A Delsarte–Yudin test of orthogonal simplices with 2, 2, 4 and 4 vertices as a ground state of exp(−r²) on S⁷

N = 12 classical particles lie on the unit sphere in ℝ⁸, and r is the chord between two. The energy E sums exp(−r²) over all 66 pairs, and E₀ is its minimum. The candidate is the vertices of regular simplices of 2, 2, 4 and 4 points, centred at 0 in mutually orthogonal subspaces.

Bounds are rounded outwards (lower ones down, upper ones up). Unlike other decimals, differences from a bound (also as percentages) use its printed value.

The simplices contain 2 pairs with inner product −1 and 12 pairs with inner product −1/3, and the other 52 pairs are orthogonal.

With t = x·y = 1 − r²/2, a pair has f(t) = exp(2t − 2). The zonal polynomials of S⁷ are P₁ = t, P₂ = (8t² − 1)/7, P₃ = (10t³ − 3t)/7, P₄ = (40t⁴ − 20t² + 1)/21, … Decimals are calculated from unrounded values, and then rounded.
t | partners n (mean) | f | P₂ | P₃ | P₄
−1 | 1/3 | 0.0183156 | 1 | −1 | 1
−1/3 | 2 | 0.0694835 | −1/63 | 17/189 | −59/1701
0 | 26/3 | 0.135335 | −1/7 | 0 | 1/21
So E/N = ½ Σ n f = 0.65899. The candidate's structure factors S_k = 1 + Σ n P_k are S₁ = 0, S₂ = 4/63, S₃ = 160/189, S₄ = 2852/1701, so it's a 1-design. Any configuration's S_k are sums of squares, and for h = Σ c_k P_k,
2E/N = 12c₀ − h(1) + Σ n (f − h) + Σ_(k≥1) c_k S_k.
A bound needs h ≤ f and c₁, c₂, … ≥ 0.

Interpolating f at its own −1, −1/3, −1/3, 0, 0 gives Newton coefficients 0.0183156, 0.0767517, 0.0933228, 0.082443, 0.0482953, and h = 0.170683 + 0.319551 P₁ + 0.255884 P₂ + 0.114055 P₃ + 0.025355 P₄. It proves E₀/N ≥ 0.5813, and misses the candidate by (c₂S₂ + c₃S₃ + c₄S₄)/2 ≈ 0.0777.

In an ideal 2-design, the 11 partners would have Σt = −1, Σt² = 1/2. Radau quadrature puts them at −1 and the root of 20t + 1, with weights 0.47, 10.53. The divided differences of f at −1, −1/20, −1/20 are
order 0: 0.0183156, 0.122456, 0.122456
order 1: 0.109622, 0.244913
order 2: 0.142412
Newton's products expand as
t + 1 = 1 + P₁
(t + 1)(t + 1/20) = 7/40 + (21/20) P₁ + (7/8) P₂
So h = 0.15286 + 0.259154 P₁ + 0.12461 P₂. The slack f − h = (t + 1)(t + 1/20)² f⁽³⁾(ξ)/6 is nonnegative, like every derivative of f. Hence E₀/N ≥ (12c₀ − h(1))/2 ≈ (12 × 0.15286 − 0.536624)/2, and
0.6488 ≤ E₀/N ≤ 0.6590.

These bounds differ by 0.0102, which is 3.5% of the 0.291 saved over random positions. Of the slack, 49.2% comes from t = −1/3, 11.8% from t = 0 and 39.0% from S₂. The candidate is not a ground state: numerical descent reaches a verified E/N ≤ 0.65880, which is below the candidate's E/N by 0.00019, or 1.9% of the gap. So 0.6488 ≤ E₀/N ≤ 0.65880.

Lower degrees give 0.620 (degree 1, contacts at −0.091).